Necessary and sufficient conditions for the well r²e^(−r) + 4e^(−2r) to bind

In the continuum in three dimensions, H = −∇² − g v(r) (ħ = 1, mass ½), with v(r) = r²e^(−r) + 4e^(−2r). For angular momenta ℓ = 0, 1, 3, 4, 6, 7 and 10, bound the coupling at which the first bound state appears.

Bounds and their coefficients are rounded outwards (lower bounds down, sufficient couplings up). The table of lower bounds and the errors come from the printed numbers.

With t = ln r and λ = ℓ + ½, a sector binds exactly when some w(t), which stands for √r times the radial function, has ∫(w′² + λ²w²) dt < g∫q w² dt, where q = r²v. Hölder's inequality and the sharp Sobolev inequality on the line then require g^p I(p) ≥ C(2λ)^(2p−1), with I(p) = ∫q^p dt and C = p^p Γ(p)²/((p − 1)^(p−1) Γ(2p)) (Glaser–Martin–Grosse–Thirring). p = 1 is Bargmann's condition.

I(1) = ∫ [r³e^(−r) + 4r e^(−2r)] dr = 6 + 1 = 7, so g ≥ 2λ/7
I(5/4) = ∫ r^(3/2) (r²e^(−r) + 4e^(−2r))^(5/4) dr ≈ 8.92094, so g ≥ 0.44774λ^(6/5)
I(3/2) = ∫ r²(r²e^(−r) + 4e^(−2r))^(3/2) dr ≈ 11.7173, so g ≥ 0.49502λ^(4/3)
I(2) = ∫ [r⁷e^(−2r) + 8r⁵e^(−3r) + 16r³e^(−4r)] dr = 315/16 + 320/243 + 3/8 = 83123/3888 ≈ 21.3794, so g ≥ 0.49946λ^(3/2)
I(3) = ∫ [r¹¹e^(−3r) + 12r⁹e^(−4r) + 48r⁷e^(−5r) + 64r⁵e^(−6r)] dr = 492800/6561 + 8505/2048 + 48384/78125 + 40/243 ≈ 80.0473, so g ≥ 0.44805λ^(5/3)
I(4) = ∫ [r¹⁵e^(−4r) + 16r¹³e^(−5r) + 96r¹¹e^(−6r) + 256r⁹e^(−7r) + 256r⁷e^(−8r)] dr ≈ 322.957, so g ≥ 0.40476λ^(7/4)
I(6) = ∫ [r²³e^(−6r) + 24r²¹e^(−7r) + 240r¹⁹e^(−8r) + 1280r¹⁷e^(−9r) + 3840r¹⁵e^(−10r) + 6144r¹³e^(−11r) + 4096r¹¹e^(−12r)] dr ≈ 5798.47, so g ≥ 0.35200λ^(11/6)
p → ∞ is Hardy's bound. q peaks at r ≈ 3.97, where dq/dr = −r³(r − 4)e^(−r) − 8r(r − 1)e^(−2r) vanishes, and q ≤ 4.7108 gives g ≥ 0.21227λ².

The resulting lower bounds on g are:
ℓ | p = 1 | 5/4 | 3/2 | 2 | 3 | 4 | 6 | ∞
0 | 0.142 | 0.1948 | 0.1964 | 0.176 | 0.141 | 0.120 | 0.0987 | 0.0530
1 | 0.428 | 0.728 | 0.849 | 0.9175 | 0.880 | 0.822 | 0.740 | 0.477
3 | 1.00 | 2.01 | 2.63 | 3.27 | 3.614 | 3.625 | 3.49 | 2.60
4 | 1.28 | 2.72 | 3.67 | 4.76 | 5.49 | 5.627 | 5.547 | 4.29
6 | 1.85 | 4.23 | 6.00 | 8.27 | 10.14 | 10.71 | 10.886 | 8.96
7 | 2.14 | 5.02 | 7.26 | 10.2 | 12.8 | 13.75 | 14.152 | 11.9
10 | 3.00 | 7.52 | 11.3 | 16.9 | 22.5 | 24.7 | 26.22 | 23.4

As v never rises, the s wave also needs √g ∫√v dr ≥ π/2 (Calogero–Cohn), and ∫√v dr ≈ 5.15760 gives g ≥ 0.092. Martin's s-wave condition is g² ∫v dr ∫r²v dr ≥ 1. Here ∫v dr = 2 + 2 = 4 and ∫r²v dr = 24 + 1 = 25, so g ≥ 0.099.

Any trial w gives a sufficient coupling, the left side's integral over the right's. Calogero's has a kink at r = R, and the Sobolev optimizers are smooth.
ℓ = 0: √min(r/R, R/r) with R = 3.6 gives 1/4.4129, or 0.227. √sech(ln(r/3.3)) gives (3π/8)/5.84378, or 0.2016.
ℓ = 1: min(r/R, R/r)^(3/2) with R = 3.8 gives 3/2.4711, or 1.215. sech(3 ln(r/3.6)/2) gives 4/4.31033, or 0.9281.
ℓ = 3: min(r/R, R/r)^(7/2) with R = 3.9 gives 7/1.2600, or 5.56. sech²(7 ln(r/3.8)/4) gives (56/5)/3.05971, or 3.661.
ℓ = 4: min(r/R, R/r)^(9/2) with R = 3.9 gives 9/1.0034, or 8.97. sech³(3 ln(r/3.8)/2) gives (576/35)/2.91568, or 5.6444.
ℓ = 6: min(r/R, R/r)^(13/2) with R = 4 gives 13/0.70915, or 18.4. sech⁵(13 ln(r/3.8)/10) gives (6656/231)/2.64085, or 10.911.
ℓ = 7: min(r/R, R/r)^(15/2) with R = 4 gives 15/0.61779, or 24.3. sech⁵(3 ln(r/3.9)/2) gives (2560/77)/2.34558, or 14.1743.
ℓ = 10: min(r/R, R/r)^(21/2) with R = 3.8 gives 21/0.44344, or 47.4. sech⁸(21 ln(r/3.9)/16) gives (688128/12155)/2.13455, or 26.523.

A validated node count gives the true thresholds, and relative errors are measured from the middle of its interval. The table has them for the better upper bound and for the best finite p above. Its last columns share out the latter's loss, unless that is negligible, between the two inequalities, in the true state (uncertified).
ℓ | between | upper bound's error | p | its error | Hölder's share | Sobolev's
0 | 0.20030 and 0.20031 | 0.65% | 3/2 | 1.9% | 78% | 22%
1 | 0.92608 and 0.92609 | 0.22% | 2 | 0.93% | 82% | 18%
3 | 3.6455 and 3.6456 | 0.42% | 4 | 0.56% | 62% | 38%
4 | 5.63981 and 5.63982 | 0.081% | 4 | 0.23% | 74% | 26%
6 | 10.8999 and 10.9000 | 0.10% | 6 | 0.13% | 64% | 36%
7 | 14.16634 and 14.16635 | 0.056% | 6 | 0.10% | 68% | 32%
10 | 26.5117 and 26.5118 | 0.042% | 6 | 1.1% | 55% | 45%

Where the rounded working above lands on a short decimal, the bound is taken one unit further out, to allow for the digits not shown.